Proving the ground-state spin of a seven-site cluster with 11 bonds as a hopping varies

The seven sites have one orbital each, and the 11 bonds are 1–2–3–4–5–6, 1–5, 1–6, 2–4, 2–5, 2–6 and 2–7. The Hamiltonian is H = −t Σ hᵢⱼ + U Σ nᵢ↑nᵢ↓, where hᵢⱼ = Σσ (c†ᵢσ cⱼσ + h.c.) hops along a bond. Here t = 1 and U = 6, so energies are in units of t.

Let H(λ) be this Hamiltonian with the hopping on 1–2 and 2–6 multiplied by λ. E(S) is the finite model's lowest energy with four electrons and total spin S. Which spin is lowest at each point of 1 ≤ λ ≤ 2.4?

Lower bounds are rounded down, intervals where the spin is proved are rounded inwards, and those that contain a crossing outwards. Percentages come from the printed intervals.

Values on a grid prove nothing in between, but each E is a minimum of functions linear in λ, and so is concave. It therefore lies above the chord through any two lower bounds, between their points, and below the straight line ⟨H(λ)⟩ of any one trial state, whose slope is that state's hopping energy on the scaled bonds per unit λ. The lower bounds below come from verified Cholesky factorizations (the numbers of multiplets are 196 for S = 0 and 210 for S = 1; 0.4 s in all), and the lines from the lowest state at each point, rounded upwards.

λ | E(0) ≥ | line above E(0) | E(1) ≥ | line above E(1) | other spins ≥
1 | −7.4062 | −6.2821 − 1.1239λ | −7.3064 | −5.9371 − 1.3692λ | −4.5649
1.5 | −8.0877 | −5.7233 − 1.5762λ | −8.0720 | −5.5569 − 1.6766λ | −4.9763
1.68 | −8.3830 | −5.5249 − 1.7011λ | −8.3820 | −5.4151 − 1.7659λ | −5.1514
1.7 | −8.4171 | −5.5034 − 1.7139λ | −8.4174 | −5.3993 − 1.7753λ | −5.1715
1.8 | −8.5916 | −5.3972 − 1.7745λ | −8.5972 | −5.3201 − 1.8205λ | −5.2741
2 | −8.9575 | −5.1935 − 1.8819λ | −8.9698 | −5.1615 − 1.9041λ | −5.4878
2.2 | −9.3434 | −5.0007 − 1.9739λ | −9.3583 | −5.0032 − 1.9795λ | −5.7112
2.4 | −9.7463 | −4.8175 − 2.0536λ | −9.7612 | −4.846 − 2.0479λ | −5.9424

The lines above E(0) from λ = 1 and 1.5 meet at λ ≈ 1.23546, at a height of −7.6706. The nearest rival chord, under E(1), is at −7.6669 there and clears both ends too, so S = 0 on that whole interval. Between λ = 1.8 and 1.7, the chord under E(0) minus the line −5.3201 − 1.8205λ above E(1) goes from 0.0054 to −0.00215, which gives S = 1 from 1.8 down to 1.729. The points were chosen one at a time, each near the middle of a long stretch that was still open. Using every interval's chords and the lines from its two ends, they decide this much:

point added | proved | share of the range left open
1 and 2.4 | S = 0 on (1, 1.15); S = 1 on (2.37, 2.4) | 87%
2 | S = 0 on (1, 1.18); S = 1 on (1.97, 2.17) and (2.21, 2.4) | 59%
1.5 | S = 0 on (1, 1.57); S = 1 on (1.93, 2.17) and (2.21, 2.4) | 29%
1.8 | S = 0 on (1, 1.58); S = 1 on (1.77, 2.17) and (2.21, 2.4) | 16%
1.7 | S = 0 on (1, 1.671); S = 1 on (1.699, 2.179) and (2.207, 2.4) | 4.0%
2.2 | S = 0 on (1, 1.671); S = 1 on (1.699, 2.4) | 2.0%
1.68 | S = 0 on (1, 1.6934); S = 1 on (1.6971, 2.4) | 0.26%

The singlet and the triplet cross somewhere in 1.6934 ≤ λ ≤ 1.6971. At λ = 1.7 their lines' slopes are −1.7139 and −1.7753, so raising λ favours the triplet.